Diffusion coefficient of a generalized exclusion process with up to 3 particles a site

Each site of an infinite chain holds 0 to 3 particles. Strings of adjacent sites change at these rates:
10 ⇌ 01: 1 both ways
11 ⇌ 02: 6 forward, 3 back
12 ⇌ 03: 1/2 forward, 1 back
20 ⇌ 11: 3 forward, 6 back
21 ⇌ 12: 2 both ways
22 ⇌ 13: 1 forward, 4 back
30 ⇌ 21: 1 forward, 1/2 back
31 ⇌ 22: 4 forward, 1 back
32 ⇌ 23: 2 both ways
In equilibrium the sites are independent, and 0, 1, 2, 3 have probabilities 1/5, 1/5, 2/5, 1/5. Particles are conserved, so there is no gap: if nothing else is conserved, hydrodynamics predicts that a wave of small wave number k relaxes at the rate Dk². Bound the Green–Kubo coefficient D.

Bounds are rounded outwards (lower ones down, upper ones up). Percentages come from the printed bounds, and the one after “at least” is rounded down.

The density is 8/5, and the particle number's variance per site is χ = 26/25. By the Varadhan–Spohn formula, Dχ is the infimum of ΣPc(d + δG)². The sum is over the forward moves, of probability P, rate c and particle displacement d, and δG is the change in any weighted count G of local patterns. G = 0 gives Dχ ≤ (1/25) + (1/25)(6) + (2/25)(1/2) + (2/25)(3) + (2/25)(2) + (4/25) + (1/25) + (1/25)(4) + (2/25)(2) = 31/25, so D ≤ 31/26.

Upper bounds. Let N count a pattern, with * for any site. Scaling one count optimally removes b²/A, where b = ΣPc·d·δG and A = ΣPc·δG². For G = N(23) − N(32), the flux Pc splits by (d, δG) as (1, −1): 126/625, (1, 0): 473/625, (1, 1): 156/625, (1, 2): 4/125. The distinct gains from a pattern of up to 2 sites that contains no 0, alone or less its mirror image:
G | b | A | D ≤
N(12) | −2/125 | 64/125 | 1.192
N(13) | 1/25 | 261/625 | 1.189
N(23) | 7/125 | 37/125 | 1.183
N(12) − N(21) | −4/125 | 484/625 | 1.192
N(13) − N(31) | 2/25 | 356/625 | 1.182
N(23) − N(32) | 14/125 | 362/625 | 1.172
Together, N(23) − N(32) and N(13) − N(31) have A = [[362,−262], [−262,356]]/625 and b = (14/125, 2/25). The weights −A⁻¹b = (−0.631, −0.605) remove b·A⁻¹b, and give D ≤ 1.078.

Lower bounds. Take other reversible rates a, of either sign, on the same moves, such that forward minus backward rates in a window equal h(window less its last site) − h(window less its first). Then ΣPa·δG = 0 for every G, and Cauchy–Schwarz gives Dχ ≥ (ΣPad)²/Σ(Pa²/c).
With each rule padded to 2 sites, take a = 2 for 10→01, 20 for 11→02, 7 for 12→03, 10 for 20→11, 15 for 21→12, 3 for 22→13, 14 for 30→21, 12 for 31→22, 4 for 32→23. Then h = 2[1] + 10[2] + 14[3], where brackets test a pattern. So Dχ ≥ (132/25)²/(2527/75), and D ≥ 0.7955.

Optimizing over all patterns, or all such rates, within a window:
sites | independent choices of a | D ≥ | D ≤ | seconds
2 | 3 | 0.7961 | 1.078 | <0.01
3 | 3 | 0.7961 | 1.061 | 0.06
4 | 24 | 1.017 | 1.057 | 1
5 | 78 | 1.028 | – | 1

So 1.028 ≤ D ≤ 1.057, a width of 2.7% of the upper bound. The uncorrelated estimate G = 0 is too high by at least 12%. With the same rates at other densities (a on 4 sites, G on 3):
density | bound from G = 0 | D ≥ | D ≤
120/829 | 1.192 | 1.186 | 1.187
24/43 | 1.188 | 1.138 | 1.146
120/49 | 1.602 | 1.524 | 1.542
2520/901 | 1.922 | 1.914 | 1.916